Inner projections for Hooke's atom

Two electrons in ℝ³ have H = ½(p₁² + p₂² + r₁² + r₂²) + V in oscillator units, with V = 8/r at distance r. In atomic units that is ω = 1/64. E is the lowest level with relative angular momentum 4 (a singlet) and an unexcited centre of mass.

Bounds are rounded outwards (lower ones down, upper ones up). Gaps come from the printed numbers.

Write the state as f(r) times the free r⁴ exp(−r²/4). On f, H = 7 + K + V, and means ⟨…⟩ have the weight r¹⁰ exp(−r²/2). Here Krᵏ = k rᵏ − k(k + 9) rᵏ⁻², so Kr = −10/r + r and Kr² = −22 + 2r². Its levels are 0, 2, 4, 6, … ⟨Krᵏ⟩ = 0 and ⟨r⟩ = μ = (256/63)√(2/π) ≈ 3.242198 give ⟨r⁻¹⟩ = (1/10)μ, ⟨r²⟩ = 11, ⟨r³⟩ = 12μ, ⟨r⁴⟩ = 143 and ⟨r⁵⟩ = 168μ.

Schwarz's inequality gives V ≥ |g⟩⟨g|/⟨g²/V⟩ for any g. Choosing g = (K − ε)f makes this weaker repulsion solvable: it lifts as many of K's levels above ε as the quadratic form G = ⟨fg⟩ + ⟨g²/V⟩ has negative directions. Try f = 1 + (4/5)r, with Kf = −8/r + (4/5)r and 1/V = r/8:
⟨f²⟩ = ⟨1 + (8/5)r + (16/25)r²⟩ = 1 + (8/5)μ + 176/25 = 201/25 + (8/5)μ
⟨f Kf⟩ = ⟨−8/r − 32/5 + (4/5)r + (16/25)r²⟩ = −(4/5)μ − 32/5 + (4/5)μ + 176/25 = 16/25
⟨rf²⟩ = ⟨r + (8/5)r² + (16/25)r³⟩ = μ + 88/5 + (192/25)μ = 88/5 + (217/25)μ
⟨rf Kf⟩ = ⟨−8 − (32/5)r + (4/5)r² + (16/25)r³⟩ = −8 − (32/5)μ + 44/5 + (192/25)μ = 4/5 + (32/25)μ
⟨r(Kf)²⟩ = ⟨64/r − (64/5)r + (16/25)r³⟩ = (32/5)μ − (64/5)μ + (192/25)μ = (32/25)μ.
So G ≈ 1.15875 − 14.4650ε + 5.71778ε², negative from 0.083 to 2.447. K's next level is 2, so this proves only E − 7 ≥ 2. This f has the exact cusp, so (K + V)f = 32/5 + (4/5)r, with mean 2.46712 and variance 0.0521. Temple's bound would need a mean below the free level 2.

At ε = 2.442, two levels must be lifted:
f = 1 + 0.14r − 0.12r²
g = −1.4/r + 0.198 − 0.20188r + 0.05304r²
⟨fg⟩ ≈ −0.1394
⟨g²/V⟩ ≈ 0.05008;
f = 1 + 0.54r + 0.21r²
g = −5.4/r − 7.062 − 0.77868r − 0.09282r²
⟨fg⟩ ≈ ⟨−5.4/r − 9.978 − 5.72616r − 1.996327r² − 0.2136456r³ − 0.0194922r⁴⟩ ≈ −63.3533
⟨g²/V⟩ ≈ ⟨3.645/r + 9.5337 + 7.285199r + 1.500067r² + 0.2396665r³ + 0.01806927r⁴ + 0.001076944r⁵⟩ ≈ 63.3313.
G ≈ [[−0.08932, 3.90×10⁻⁵], [3.90×10⁻⁵, −0.0220]] is negative definite, so E − 7 ≥ 2.442. Bazley's projection on 1, 2, 4, 8 and 16 of K's eigenfunctions gives 2.000, 2.44245, 2.442736, 2.4427994 and 2.44280470.

Building f from the first n of 1, r, r², …, with Rayleigh–Ritz in the same, encloses E − 7. Gaps are relative to V's shift of this level, about 2.44.
n | lower | upper | gap | time
2 | 2.4396 | 2.4459 | 0.26% | 7 ms
3 | 2.4428001 | 2.4428084 | 0.00034% | 7 ms
4 | 2.442804993 | 2.442805006 | 5.3×10⁻⁷% | 10 ms
So 9.442804993 ≤ E ≤ 9.442805006.